A donor in a square quantum well in a strong magnetic field

A unit charge sits at the origin, and the electron is kept to 0 < z < 4 by hard walls, with no image forces. In effective atomic units the nonrelativistic electron has H = ½(p + A)² − 10 − 1/r, with A = 10(−y, x, 0), so B = 20, and the lowest Landau level is at 0. In the 3D continuum, enclose E, the lowest level with L_z = −3.

Bounds, including those on constants and percentages, are rounded outwards (lower ones down, upper ones up), as are the least and greatest depths. Gaps and percentages come from the printed numbers.

Since 1/r ≤ 1/z, one-dimensional hydrogen gives E ≥ −1/2. Binding is measured from the empty well's lowest level, (1/32)π² ≈ 0.308425.

The Landau level n costs 20n. Let Vₙ(z) be the attraction's element between levels 0 and n. A unit charge at the origin has V₀ = √10·[(15 − 18ζ² + 12ζ⁴ − 8ζ⁶)g + 30ζ − 16ζ³ + 8ζ⁵]/48, with ζ = √10·|z| and g = √π exp(ζ²) erfc ζ. That peaks at (5/16)√(10π) ≤ 1.752, where (Vₙ/V₀)² = 1/16, 9/640 and 5/1024 for n = 1, 2, 3, and falls as 1/|z| − 0.2/|z|³. On n ≥ 1, a computed matrix norm gives 1/r ≤ 0.43n√B, so the attraction and E use at most 0.43/√20 + 0.30843/20 ≤ 0.12 of those levels' cost. Completing the square on them puts E between the lowest levels of the 1D wells V₀ and
  W = V₀ + Y/0.88,  Y = Σ Vₙχₙ over all n ≥ 1.
Freezing z gives χₙ = Vₙ/(20n), and Schur's test allows the smoothed χₙ = (20n + ½p_z²)⁻¹Vₙ, taken on the whole line. The table's Y is summed from unrounded Vₙ.
z | axial attraction | V₀ | V₁ | V₂ | frozen Y | smoothed Y
0 | ∞ | 1.75 | 0.438 | 0.21 | 0.011 | 0.0095
0.15 | 6.67 | 1.68 | 0.387 | 0.17 | 0.0084 | 0.0076
0.3 | 3.33 | 1.52 | 0.290 | 0.11 | 0.0046 | 0.0045
0.6 | 1.67 | 1.17 | 0.141 | 0.034 | 0.0010 | 0.0011
1.2 | 0.833 | 0.740 | 0.0379 | 0.0042 | 7.2e-5 | 8.2e-5
3 | 0.333 | 0.326 | 0.00342 | 8.3e-5 | 5.8e-7 | 6.0e-7

The nodes of u″ = −q²u, q² = 2(depth + ε), count the levels below ε. Take ε = −0.326 with the frozen W's greatest depth in each step, and ε = −0.241 with V₀'s least. Start from u(0) = 0, and carry q and u′/u unrounded.
z | greatest | q | final u′/u | least | q | final u′/u
0 to 0.4 | 1.77 | 1.70 | 2.10 | 1.39 | 1.52 | 2.19
0.4 to 0.5 | 1.41 | 1.47 | 1.55 | 1.28 | 1.44 | 1.62
0.5 to 0.69 | 1.29 | 1.39 | 0.906 | 1.08 | 1.30 | 0.985
0.69 to 0.81 | 1.09 | 1.24 | 0.650 | 0.983 | 1.22 | 0.720
0.81 to 0.94 | 0.986 | 1.15 | 0.440 | 0.888 | 1.14 | 0.503
0.94 to 1.09 | 0.892 | 1.06 | 0.252 | 0.796 | 1.05 | 0.312
1.09 to 1.2 | 0.799 | 0.973 | 0.143 | 0.739 | 0.998 | 0.195
1.2 to 1.4 | 0.742 | 0.912 | −0.0244 | 0.652 | 0.907 | 0.0275
1.4 to 1.5 | 0.654 | 0.810 | −0.0903 | 0.614 | 0.864 | −0.0472
1.5 to 1.7 | 0.617 | 0.763 | −0.212 | 0.55 | 0.786 | −0.173
1.7 to 1.9 | 0.553 | 0.674 | −0.316 | 0.498 | 0.717 | −0.287
1.9 to 2.2 | 0.501 | 0.592 | −0.467 | 0.435 | 0.623 | −0.443
2.2 to 2.4 | 0.438 | 0.473 | −0.565 | 0.402 | 0.567 | −0.558
2.4 to 2.8 | 0.404 | 0.395 | −0.814 | 0.347 | 0.460 | −0.831
2.8 to 4 | 0.349 | 0.214 | −542 | 0.246 | 0.100 | 418 (after a node)
With 0 and 1 nodes, −0.326 ≤ E ≤ −0.241.

With fine steps, and χ₁ to χ_N smoothed and used in the trial f(z)(|0⟩ + Σχₙ|n⟩):
N | lower | upper | gap/binding | seconds
0 | −0.28259 | −0.28227 | 0.054% | 0.1
1 | −0.28260 | −0.28245 | 0.025% | 0.09
3 | −0.28261 | −0.28246 | 0.025% | 0.08
10 | −0.28261 | −0.28246 | 0.025% | 0.08
Relative gaps use the electron's binding energy at the best upper bound, 0.590885. The adiabatic approximation, which keeps V₀ alone, has its level between −0.28232 and −0.28227. So the fine steps account for a gap of at most 0.0085%, and that approximation misses between 0.023% and 0.055% of the binding. The binding energy is overstated 1.37 times by 1/r ≤ 1/z.

The adiabatic state has ⟨V₀⟩ ≈ 0.650, ⟨z⟩ ≈ 1.7 and √⟨z²⟩ ≈ 1.80 (uncertified), and rms distance from the axis √(8/20) ≈ 0.632.

Varying B:
B | lower | upper
20 | −0.28261 | −0.28246
60 | −0.358205 | −0.358125
140 | −0.401802 | −0.401729
300 | −0.430510 | −0.430436
600 | −0.449081 | −0.449004